A one-dimensional mixture of three Bose gases and one Fermi gas with contact repulsion

Spinless particles fill an infinite line, with ħ = 1, total density 1 and pair potentials λc δ(x − x′). We bound the ground-state energy per particle, E, at λ = 0.05, 0.2, 0.5 and 10.

Species | Density | Mass | c with A | c with B | c with C | c with D
A (boson) | 0.1 | 1 | 5 | 1 | 1 | 2
B (boson) | 0.1 | 1 | 1 | 2 | 2 | 0
C (boson) | 0.6 | 1 | 1 | 2 | 4 | 2
D (fermion) | 0.2 | 1 | 2 | 0 | 2 | –

Bounds on E and e(γ) are rounded outwards (lower ones down, upper ones up). Gaps come from the printed numbers.

A Lieb–Liniger gas of density n, inverse mass μ and coupling g has the energy density μn³e(γ)/2, with γ = g/(μn). Here e rises from γ at weak coupling to π²/3, and is enclosed from its integral equation, at the unrounded γ. The lowest state of any symmetry is bosonic, so this is a lower bound for any set of species that share μ and g. Split H into such pieces, where the μ's of those that hold a species add to at most its 1/mass, and the g's of those that hold a pair to at most its λc. The pieces' energies add to a lower bound. Like fermions never meet, so their coupling counts as ∞.

λ | Piece | n | μ | g | γ | e(γ) ≥ | Energy
0.05 | ABC | 0.8 | 0.39 | 0.05 | 0.160 | 0.134688 | 0.013447
0.05 | AD | 0.3 | 0.063 | 0.1 | 5.29 | 1.81554 | 0.001544
0.05 | BC | 0.7 | 0.36 | 0.05 | 0.198 | 0.163445 | 0.010091
0.05 | CD | 0.8 | 0.243 | 0.1 | 0.514 | 0.374783 | 0.023315
0.05 | A | 0.1 | 0.547 | 0.1 | 1.83 | 0.989039 | 0.000271
0.05 | D | 0.2 | 0.694 | ∞ | ∞ | 3.28986 | 0.009133
So E ≥ 0.0578.
0.2 | ACD | 0.9 | 0.27 | 0.2 | 0.823 | 0.5493 | 0.05406
0.2 | AD | 0.3 | 0.12 | 0.2 | 5.56 | 1.855 | 0.00301
0.2 | BC | 0.7 | 0.5 | 0.4 | 1.14 | 0.7071 | 0.06063
0.2 | CD | 0.8 | 0.229 | 0.2 | 1.09 | 0.6832 | 0.04005
0.2 | A | 0.1 | 0.61 | 0.6 | 9.84 | 2.299 | 0.00070
0.2 | D | 0.2 | 0.381 | ∞ | ∞ | 3.289 | 0.00501
So E ≥ 0.1634. Unused coupling: AB 0.2.
0.5 | ACD | 0.9 | 0.29 | 0.5 | 1.92 | 1.020 | 0.1078
0.5 | AD | 0.3 | 0.29 | 0.5 | 5.75 | 1.883 | 0.0074
0.5 | BC | 0.7 | 0.46 | 1 | 3.11 | 1.379 | 0.1088
0.5 | CD | 0.8 | 0.25 | 0.5 | 2.50 | 1.211 | 0.0775
0.5 | A | 0.1 | 0.42 | 1.5 | 35.7 | 2.951 | 0.0006
0.5 | D | 0.2 | 0.17 | ∞ | ∞ | 3.289 | 0.0022
So E ≥ 0.304. Unused coupling: AB 0.5.
10 | ACD | 0.9 | 0.75 | 10 | 14.8 | 2.564 | 0.7009
10 | AB | 0.2 | 0.25 | 10 | 200 | 3.225 | 0.0032
10 | CD | 0.8 | 0.25 | 10 | 50.0 | 3.042 | 0.1947
10 | B | 0.1 | 0.75 | 10 | 133 | 3.193 | 0.0012
So E ≥ 0.900. Unused coupling: AA 30, AD 10, BC 20, CC 20.

From above, a group of species shares one Lieb–Liniger wavefunction, with μ averaged over its particles and g over its pairs. Groups that overlap are independent, and add the mean field λc n n′ for each two of their species. Separate domains divide the line; n is then the density inside one, and its energy is weighted by its share.

λ | Group | Domain (share) | n | μ | g | γ | e(γ) ≤ | Energy
0.05 | A | 1 (1) | 0.1 | 1 | 0.25 | 2.50 | 1.212 | 0.00061
0.05 | BC | 1 (1) | 0.7 | 1 | 17/98 | 0.248 | 0.1995 | 0.03421
0.05 | D | 1 (1) | 0.2 | 1 | ∞ | ∞ | 3.290 | 0.01316
Mean field adds 0.01750, so E ≤ 0.0655.
0.2 | A | 1 (1) | 0.1 | 1 | 1 | 10.0 | 2.3109 | 0.00116
0.2 | BC | 1 (1) | 0.7 | 1 | 34/49 | 0.991 | 0.63489 | 0.10888
0.2 | D | 1 (1) | 0.2 | 1 | ∞ | ∞ | 3.2899 | 0.01316
Mean field adds 0.07000, so E ≤ 0.1932.
0.5 | A | 1 (1) | 0.1 | 1 | 2.5 | 25.0 | 2.824 | 0.0014
0.5 | BC | 1 (1) | 0.7 | 1 | 85/49 | 2.48 | 1.206 | 0.2068
0.5 | D | 1 (1) | 0.2 | 1 | ∞ | ∞ | 3.290 | 0.0132
Mean field adds 0.1750, so E ≤ 0.397.
10 | AC | 1 (0.76) | 35/38 | 1 | 230/7 | 35.7 | 2.9511 | 0.8762
10 | B | 2 (0.24) | 5/12 | 1 | 20 | 48.0 | 3.0325 | 0.0263
10 | D | 2 (0.24) | 5/6 | 1 | ∞ | ∞ | 3.2899 | 0.2285
So E ≤ 1.131.

Method | λ = 0.05 | λ = 0.2 | λ = 0.5 | λ = 10
E ≥, pieces of one species (0.09 s per λ) | 0.0420 | 0.1006 | 0.170 | 0.351
E ≥, pieces of up to two species (0.1 s) | 0.0550 | 0.1539 | 0.283 | 0.734
E ≥, pieces of up to three species (0.1 s) | 0.0578 | 0.1634 | 0.304 | 0.900
E ≥, pieces of up to four species (0.1 s) | 0.0578 | 0.1634 | 0.304 | 0.900
E ≤, all independent | 0.0656 | 0.1947 | 0.406 | 5.052
E ≤, one group | 1.6450 | 1.6450 | 1.645 | 1.645
E ≤, all apart | 0.1578 | 0.3699 | 0.628 | 1.511
E ≤, best grouping | 0.0655 | 0.1932 | 0.397 | 1.131
best gap/upper bound | 12% | 15% | 23% | 20%